Local energies for the Ising model in a tilted field on a square

The bonds ⟨ij⟩ are 1–2, 1–4, 2–3, 3–4. With Pauli matrices, H = Σ J ZᵢZⱼ − Σ h Xᵢ − Σ b Zᵢ. Enclose the lowest eigenvalue E₀ for
  (a) J = −1; h = 2; b = 2
  (b) J = 1; h = 2; b = 3
  (c) J = −1; h = 1; b = 1

Bounds are rounded outwards (lower ones down, upper ones up). Percentages come from the rounded numbers as printed.

(a) No off-diagonal element is positive, so by Perron–Frobenius some ground state is nonnegative and has every symmetry. Up to the site permutations (1 2 3 4) and (1 3), the amplitudes (with their weights) are ψ₁ on ↑↑↑↑ (1), ψ₂ on ↓↑↑↑ (4), ψ₃ on ↓↓↑↑ (4), ψ₄ on ↓↑↓↑ (2), ψ₅ on ↓↓↓↑ (4), ψ₆ on ↓↓↓↓ (1). The weight w counts the configurations that share an amplitude. H is symmetric for the squared norm Σ wψ², and ⟨H⟩ = Σ wψ(Hψ)/Σ wψ². On the amplitudes, H acts as
  (Hψ)₁ = −12ψ₁ − 8ψ₂
  (Hψ)₂ = −2ψ₁ − 4ψ₂ − 4ψ₃ − 2ψ₄
  (Hψ)₃ = −4ψ₂ − 4ψ₅
  (Hψ)₄ = −4ψ₂ + 4ψ₄ − 4ψ₅
  (Hψ)₅ = −4ψ₃ − 2ψ₄ + 4ψ₅ − 2ψ₆
  (Hψ)₆ = −8ψ₅ + 4ψ₆
The row sums are −20, −12, −8, −4, −4, −4, so E₀ ≥ −20 (Gershgorin).

For any positive ψ, the lowest level is a weighted average of the entry-by-entry ratios Hψ/ψ, as the overlap of ψ with that nonnegative ground state shows. So the least ratio is a lower bound (Barta), while ⟨H⟩ is an upper bound. ψ = (6, 2, 1, 1, 1, 1) gives Hψ = (−88, −26, −12, −8, −4, −4), with ratios of about −14.67, −13, −12, −8, −4, −4. The least gives E₀ ≥ −44/3 ≥ −14.6667, and ⟨H⟩ = (−528 − 208 − 48 − 16 − 16 − 4)/(36 + 16 + 4 + 2 + 4 + 1) = −820/63 ≤ −13.0158.

ψ = (19, 5, 2, 2, 1, 1) gives Hψ = (−268, −70, −24, −16, −10, −4), with ratios of about −14.11, −14, −12, −8, −10, −4. The least gives E₀ ≥ −268/19 ≥ −14.1053, and ⟨H⟩ = (−5092 − 1400 − 192 − 64 − 40 − 4)/(361 + 100 + 16 + 8 + 4 + 1) = −3396/245 ≤ −13.8612.

ψ = (24, 6, 2, 2, 1, 1) gives Hψ = (−336, −84, −28, −20, −10, −4), with ratios −14, −14, −14, −10, −10, −4. The least gives E₀ ≥ −14, and ⟨H⟩ = (−8064 − 2016 − 224 − 80 − 40 − 4)/(576 + 144 + 16 + 8 + 4 + 1) ≤ −13.9225.

Hence −14 ≤ E₀ ≤ −13.9225, a gap of 4.0% of the trial energy's depth below the best unsymmetrized configuration (at −12). Numerically (uncertified) E₀ ≈ −13.9522, so the lower bound has 62% of the slack.

(b) Now
  (Hψ)₁ = −8ψ₁ − 8ψ₂
  (Hψ)₂ = −2ψ₁ − 6ψ₂ − 4ψ₃ − 2ψ₄
  (Hψ)₃ = −4ψ₂ − 4ψ₅
  (Hψ)₄ = −4ψ₂ − 4ψ₄ − 4ψ₅
  (Hψ)₅ = −4ψ₃ − 2ψ₄ + 6ψ₅ − 2ψ₆
  (Hψ)₆ = −8ψ₅ + 16ψ₆
The row sums are −16, −14, −8, −12, −2, 8, so E₀ ≥ −16.

ψ = (3, 2, 1, 2, 1, 1) gives Hψ = (−40, −26, −12, −20, −4, 8), with ratios of about −13.33, −13, −12, −10, −4, 8. The least gives E₀ ≥ −40/3 ≥ −13.3334, and ⟨H⟩ = (−120 − 208 − 48 − 80 − 16 + 8)/(9 + 16 + 4 + 8 + 4 + 1) = −232/21 ≤ −11.0476.

ψ = (9, 5, 2, 3, 1, 1) gives Hψ = (−112, −62, −24, −36, −10, 8), with ratios of about −12.44, −12.4, −12, −12, −10, 8. The least gives E₀ ≥ −112/9 ≥ −12.4445, and ⟨H⟩ = (−1008 − 1240 − 192 − 216 − 40 + 8)/(81 + 100 + 16 + 18 + 4 + 1) = −672/55 ≤ −12.2181.

ψ = (83, 45, 17, 25, 7, 2) gives Hψ = (−1024, −554, −208, −308, −80, −24), with ratios of about −12.34, −12.31, −12.24, −12.32, −11.43, −12. The least gives E₀ ≥ −1024/83 ≥ −12.3374, and ⟨H⟩ = (−84992 − 99720 − 14144 − 15400 − 2240 − 48)/(6889 + 8100 + 1156 + 1250 + 196 + 4) ≤ −12.3071.

Hence −12.3374 ≤ E₀ ≤ −12.3071, a gap of 0.70% of the trial energy's depth below the best unsymmetrized configuration (at −8). Numerically E₀ ≈ −12.3079, so the lower bound has 97% of the slack.

(c) Now
  (Hψ)₁ = −8ψ₁ − 4ψ₂
  (Hψ)₂ = −ψ₁ − 2ψ₂ − 2ψ₃ − ψ₄
  (Hψ)₃ = −2ψ₂ − 2ψ₅
  (Hψ)₄ = −2ψ₂ + 4ψ₄ − 2ψ₅
  (Hψ)₅ = −2ψ₃ − ψ₄ + 2ψ₅ − ψ₆
  (Hψ)₆ = −4ψ₅
The row sums are −12, −6, −4, 0, −2, −4, so E₀ ≥ −12.

ψ = (4, 1, 1, 1, 1, 1) gives Hψ = (−36, −9, −4, 0, −2, −4), with ratios −9, −9, −4, 0, −2, −4. The least gives E₀ ≥ −9, and ⟨H⟩ = (−144 − 36 − 16 − 8 − 4)/(16 + 4 + 4 + 2 + 4 + 1) = −208/31 ≤ −6.7096.

ψ = (17, 3, 1, 1, 1, 1) gives Hψ = (−148, −26, −8, −4, −2, −4), with ratios of about −8.71, −8.67, −8, −4, −2, −4. The least gives E₀ ≥ −148/17 ≥ −8.7059, and ⟨H⟩ = (−2516 − 312 − 32 − 8 − 8 − 4)/(289 + 36 + 4 + 2 + 4 + 1) = −60/7 ≤ −8.5714.

ψ = (89, 15, 4, 3, 2, 1) gives Hψ = (−772, −130, −34, −22, −8, −8), with ratios of about −8.67, −8.67, −8.5, −7.33, −4, −8. The least gives E₀ ≥ −772/89 ≥ −8.6742, and ⟨H⟩ = (−68708 − 7800 − 544 − 132 − 64 − 8)/(7921 + 900 + 64 + 18 + 16 + 1) = −9657/1115 ≤ −8.6609.

Hence −8.6742 ≤ E₀ ≤ −8.6609, a gap of 2.0% of the trial energy's depth below the best unsymmetrized configuration (at −8). Numerically E₀ ≈ −8.6660, so the lower bound has 62% of the slack.